The transverse-field Ising model on a ring of 3 diamonds, at Γ = 4

With Pauli matrices on 9 sites, H = C − Γ Σ Xᵢ and C = Σ J ZᵢZⱼ over 15 bonds:
J = −1 on 1–2, 1–3, 1–8, 1–9, 2–3, 2–4, 3–4, 4–5, 4–6, 5–6, 5–7, 6–7, 7–8, 7–9, 8–9
Bound the lowest energy E₀.

Bounds are rounded outwards (lower ones down, upper ones up), and the values g(b) are rounded down before they are summed. Errors come from the printed bounds.

C is least, −15, in 2 configurations, such as all up. So −15 − 9×4 = −51 ≤ E₀ ≤ −36, the energy with every X = 1. Give each site half of its bonds' energy, of size at most ½Σ|J|. Xᵢ anticommutes with that, so E₀ ≥ −6×√(4² + 1.5²) − 3×√(4² + 2²) ≥ −39.049.

No off-diagonal element is positive, so E₀ ≥ min Hψ/ψ over configurations, for any ψ > 0 (Barta). Take ψ = r^(C/2) with r = 0.879. If flipping site i raises C by 2bᵢ, then Hψ/ψ = Σ g(bᵢ) with g(b) = −b/2 − 4×0.879ᵇ, which is at least −4.388 at b = 4, −4.217 at 3, −4.091 at 2, −4.016 at 1, −4 at 0, −4.051 at −1, −4.178 at −2, −4.39 at −3, −4.701 at −4. The worst configuration at each value of C:
C | configurations | down spins of the worst | Hψ/ψ
−15 | 2 | {} | 3g(4) + 6g(3) ≥ −38.466
−9 | 12 | {2} | g(4) + 4g(3) + 2g(2) + g(1) + g(−3) ≥ −37.844
−7 | 30 | {1} | 2g(4) + 2g(3) + 4g(1) + g(−4) ≥ −37.975
−5 | 48 | {1,2} | g(4) + 2g(3) + g(2) + 2g(1) + 2g(−1) + g(−2) ≥ −37.225
−3 | 48 | {2,5} | 2g(3) + 2g(2) + 2g(1) + g(0) + 2g(−3) ≥ −37.428
−1 | 72 | {1,5} | 2g(2) + 5g(1) + g(−3) + g(−4) ≥ −37.353
1 | 126 | {1,4} | g(4) + 4g(1) + 2g(−1) + 2g(−4) ≥ −37.956
3 | 112 | {2,5,8} | 3g(1) + 3g(0) + 3g(−3) ≥ −37.218
5 | 48 | {1,2,4,5,7} | 2g(1) + g(0) + 2g(−1) + 2g(−2) + 2g(−3) ≥ −37.27
7 | 12 | {1,2,4,7} | g(1) + 4g(−1) + 2g(−2) + g(−3) + g(−4) ≥ −37.667
9 | 2 | {1,4,7} | 6g(−1) + 3g(−4) ≥ −38.409
So Barta's bound is E₀ ≥ −38.466.

The eigenvector certifies −37.11586 ≤ E₀ ≤ −37.11585. It has mean X ≈ 0.96, and weight ≈ 0.031 on the 2 minima of C. Optimized Barta and Rayleigh bounds, with sizes counted after symmetry, and errors from that upper end relative to the 1.11585 that it gains below −36:
  log ψ ∝ C (1 parameter): −38.439 (119%) and −37.103 (1.2%)
  a weight per bond (2 parameters): −37.958 (75%) and −37.103 (1.2%)
  + ZᵢZⱼ at distance 2 (4 parameters): −37.322 (18%) and −37.11504 (0.073%)
  + all ZᵢZⱼ (5 parameters): −37.219 (9.2%) and −37.11571 (0.013%)
  + any function of each bᵢ (8 parameters): −37.140 (2.2%) and −37.11583 (<0.01%)
Minimizing ⟨H⟩ subject only to ⟨O†O⟩ ≥ 0 needs no enumeration. It gives −37.149 (3.0%; 17 moments) with O spanned by 1 and single Paulis, −37.149 (3.0%; 31 moments) with bond ZZ too and −37.11639 (0.048%; 143 moments, 0.2 s) with all bond strings.

The two simple lower bounds at other fields, each retuned:
Γ | anticommutation ≥ | r | Barta ≥ | E₀ ≤
0.25 | −15.18 | 0.44 | −15.16 | −15.08
1 | −17.53 | 0.649 | −17.18 | −16.38
3 | −30.95 | 0.842 | −30.29 | −28.60
10 | −91.27 | 0.9502 | −90.95 | −90.39